An exciton in a dielectric quantum well

Both carriers lie in the midplane of a slab of width L = 2, with 4 times its surroundings' permittivity, so v = 1/r + 2Σ 0.6ⁿ/√(r² + 4n²) over n ≥ 1. In excitonic units the relative motion in the continuum plane has H = −½∇² + V, with V = −v. Enclose E, the second level with angular momentum m = 1.

Bounds are rounded outwards (lower ones down, upper ones up), and coefficients so as to lower each tangent and raise the parabola. Gaps and percentages come from the printed numbers.

On radial functions, with measure r dr, H = −½(d²/dr² + (1/r)d/dr) + 0.5/r² + V. Near 0, v ≈ 1/r + 0.9163, and far out v ≈ 4/r − 60/r³. Since V ≥ −4/r, the Coulomb level with one node, n = 5/2, gives E ≥ −4²/(2·2.5²) = −32/25. V is convex in 1/r, so it lies above its tangent at r = 3.2, −0.279 − 1.973/r. Hence E ≥ −0.279 − 1.973²/(2·2.5²) ≥ −0.591. V is concave in r², so it lies below the parabola −0.785 + 0.006213r² that touches at r = 6. Its frequency is ω = √0.012426, so E ≤ −0.785 + 4ω ≤ −0.339.

Some values, each from the unrounded v:
r | r·v | V | tangent | parabola
0.1 | 1.09 | −10.9 | −20.0 | −0.785
0.5 | 1.45 | −2.90 | −4.23 | −0.783
1 | 1.85 | −1.85 | −2.25 | −0.779
2 | 2.43 | −1.22 | −1.27 | −0.760
4 | 3.06 | −0.765 | −0.772 | −0.686
5 | 3.24 | −0.647 | −0.674 | −0.630
7 | 3.47 | −0.496 | −0.561 | −0.481
10 | 3.66 | −0.366 | −0.476 | −0.164
20 | 3.88 | −0.194 | −0.378 | 1.70

Temple's E ≥ ⟨H⟩ − variance/(ρ − ⟨H⟩) needs a floor ρ under all but two levels of m = 1. The tangent at r = 5, with n = 7/2, gives −0.1517 − 2.479²/(2·3.5²) ≥ −0.4026. That is used as ρ.

Lehmann's and Ritz's bounds from r (1 + (α − 2/3)r)exp(−αr), with a geometric sequence of α chosen afresh in each row. The moments (uncertified) are Ritz's, and the variance is that of the mixture with the highest Temple bound. Gaps are relative to the binding at the best upper bound.
functions | first α | ratio | ⟨r⟩ | ⟨v⟩ | variance | lower | upper | gap/binding | seconds, given the α
2 | 0.75 | 1.2 | 5.26 | 0.742 | 8.3e-4 | −0.5102 | −0.5018 | 0.017 | 0.02
3 | 0.88 | 1.2 | 4.84 | 0.790 | 3.7e-6 | −0.504739 | −0.504703 | 7.1e-5 | 0.01
4 | 0.9 | 1.2 | 4.83 | 0.790 | 3.2e-6 | −0.504729 | −0.504704 | 5.0e-5 | 0.01
6 | 0.9 | 1.2 | 4.83 | 0.790 | 3.9e-8 | −0.50470848 | −0.50470814 | 6.7e-7 | 0.02

So −0.50470848 ≤ E ≤ −0.50470814. Half of the variance comes from r < 3.9 with two functions, and from r < 11 with 6. Relative to the binding energy, the earlier lower bounds fall short of the best upper one by 154% (Coulomb) and 17% (tangent).

Varying L:
L | tangent | parabola | lower | upper
0.7 | −0.902 | −0.44 | −0.75564 | −0.75563
1.4 | −0.696 | −0.378 | −0.58616 | −0.58615
2 | −0.591 | −0.339 | −0.50471 | −0.50470
2.8 | −0.4999 | −0.299 | −0.43406 | −0.43405
5.6 | −0.3425 | −0.2206 | −0.31113 | −0.31112